Ground-state bootstrap of a Kerr oscillator with two- and four-photon driving

A bosonic mode a has, with no cut-off on the number of quanta,
  H = a†²a² − 2a†a − 0.5(a†² + a²) − 0.1(a†⁴ + a⁴).
Bound its lowest eigenvalue E₀ on both sides.

Bounds, including derived ones, are rounded outwards (lower ones down, upper ones up). Widths and growth factors come from the printed numbers, and keep two significant digits.

Means are taken in a ground state, averaged over a → −a and complex conjugation, so they are real. The equation of motion is
  [a, H] = −0.4a†³ + 2a†a² − a† − 2a
For y(m, n) = ⟨a†ᵐaⁿ⟩, stationarity is the recursion
  0.4n y(m + 3, n − 1) + 2(m − n) y(m + 1, n + 1) − 0.4m y(m − 1, n + 3) + 0.6n(n − 1) y(m + 2, n − 2) + n y(m + 1, n − 1) + (m − n)(m + n − 3) y(m, n) − m y(m − 1, n + 1) − 0.6m(m − 1) y(m − 2, n + 2) + 0.4n(n − 2)(n − 1) y(m + 1, n − 3) + 0.5n(n − 1) y(m, n − 2) − 0.5m(m − 1) y(m − 2, n) − 0.4m(m − 2)(m − 1) y(m − 3, n + 1) + 0.1n(n − 3)(n − 2)(n − 1) y(m, n − 4) − 0.1m(m − 3)(m − 2)(m − 1) y(m − 4, n) = 0
Some of its first cases, as ⟨[O, H]⟩ = 0, are
  O = a²: 3.2⟨a†a³⟩ − 3.2⟨a²⟩ − 2⟨a†a⟩ − 1 = 0
  O = a†a³: 0.4⟨a⁶⟩ + 2.8⟨a†²a⁴⟩ + ⟨a⁴⟩ − 1.6⟨a†a³⟩ − 3⟨a†²a²⟩ − 2.4⟨a²⟩ − 3⟨a†a⟩ = 0
  O = a⁴: 8⟨a†a⁵⟩ − 1.6⟨a†³a³⟩ + 4⟨a⁴⟩ − 4⟨a†a³⟩ − 7.2⟨a†²a²⟩ − 6⟨a²⟩ − 9.6⟨a†a⟩ − 2.4 = 0
  O = a†a⁵: 0.4⟨a⁸⟩ + 8⟨a†²a⁶⟩ − 2⟨a†⁴a⁴⟩ + ⟨a⁶⟩ + 12⟨a†a⁵⟩ − 5⟨a†²a⁴⟩ − 12⟨a†³a³⟩ − 10⟨a†a³⟩ − 24⟨a†²a²⟩ − 12⟨a†a⟩ = 0
No operator lowers the ground energy, so ⟨O†[H, O]⟩ ≥ 0:
  O = a: 0.4⟨a⁴⟩ − 2⟨a†²a²⟩ + ⟨a²⟩ + 2⟨a†a⟩ ≥ 0
  O = a†: −0.4⟨a⁴⟩ + 2⟨a†²a²⟩ − ⟨a²⟩ + 2⟨a†a⟩ − 2 ≥ 0
  O = a†a: 1.6⟨a⁴⟩ + 2⟨a²⟩ ≥ 0
  O = a²: 0.8⟨a†a⁵⟩ − 4⟨a†³a³⟩ + 1.2⟨a⁴⟩ + 2⟨a†a³⟩ + 2⟨a†²a²⟩ + ⟨a²⟩ ≥ 0
  O = a†²: −0.8⟨a†a⁵⟩ + 4⟨a†³a³⟩ − 2.8⟨a⁴⟩ − 2⟨a†a³⟩ + 22⟨a†²a²⟩ − 5⟨a²⟩ + 16⟨a†a⟩ − 4 ≥ 0

For a short certificate, H equals −3.33 + v†Gv, where the positive pivots of G's Gaussian elimination show that it is a sum of squares:
  v = (a², a†a, a†², 1), G = [0.1374, 0.242, −0.1, −0.511; 0.242, 0.777, −0.242, −1.5597; −0.1, −0.242, 0.0856, 0.495; −0.511, −1.5597, 0.495, 3.1588], pivots ≈ 0.14, 0.35, 4.5×10⁻⁴, 0.016
So E₀ ≥ −3.33.

By themselves, squares O†O with O above degree 2 add nothing, since their leading terms can't cancel. They count in the rows that impose both ⟨O†O⟩ ≥ 0 and ⟨O†[H, O]⟩ ≥ 0. The table has the least and greatest ⟨H⟩ that the constraints allow, for all O up to a degree, from exactly checked semidefinite duals. The width between them is relative to 0.283, the best upper bound's gain over the best coherent state, whose energy is about −2.812.

constraints | free moments | lower | upper | width | seconds
squares only | 5 | −3.308 | none | — | 0.02
both, degree 2 | 6 | −3.308 | −0.903 | 8.5 | 0.03
both, degree 3 | 8 | −3.213 | −2.525 | 2.4 | 0.06
both, degree 4 | 10 | −3.0945637 | −2.999 | 0.34 | 0.06
both, degree 5 | 12 | −3.094556397 | −3.0904 | 0.015 | 0.09
both, degree 6 | 14 | −3.094556363 | −3.094556287 | 2.7×10⁻⁷ | 0.2

A trial state with 70 oscillator states gives E₀ ≤ −3.094556362. With constraints left out at degree 5, each bound's distance from the opposite end of the best interval, [−3.094556363, −3.094556362], grows by the factor in brackets:

restriction | lower | upper
O above degree 2 only annihilates | −3.220 (×3.6×10⁶) | −0.904 (×530)
O above degree 2 has at most one creation operator | −3.218 (×3.5×10⁶) | −0.908 (×530)
⟨O†[H, O]⟩ ≥ 0 only to degree 4, stationarity kept | −3.094556399 (×1.1) | −3.067 (×6.6)
⟨O†O⟩ only to degree 4 | −3.0945577 (×38) | −3.070 (×5.9)

With ⟨H⟩ at most the trial state's energy, the constraints bound other means, beside uncertified values.

mean of | certified at degree 5 | an optimum with squares only
a†a | [2.15785, 2.15786] | 2.00
a†²a² | [3.52795, 3.52796] | 2.42
a†² + a² | [3.21096, 3.21097] | 1.32

The best coherent state, rounded to a = 1.4, gives E₀ ≤ −2.806. On the Fock states |0⟩, |2⟩, |4⟩, |6⟩, |8⟩,
  H = [0, −0.5√2, −0.2√6, 0, 0; −0.5√2, −2, −√3, −0.6√10, 0; −0.2√6, −√3, 4, −0.5√30, −0.4√105; 0, −0.6√10, −0.5√30, 18, −√14; 0, 0, −0.4√105, −√14, 40],
and the vector (0.29, 1, 0.35, 0.14, 0.05) gives E₀ ≤ −3.072. The ratio ⟨a†²a²⟩/⟨a†a⟩² is in [0.7576, 0.7577], so the number distribution is narrower than Poisson's.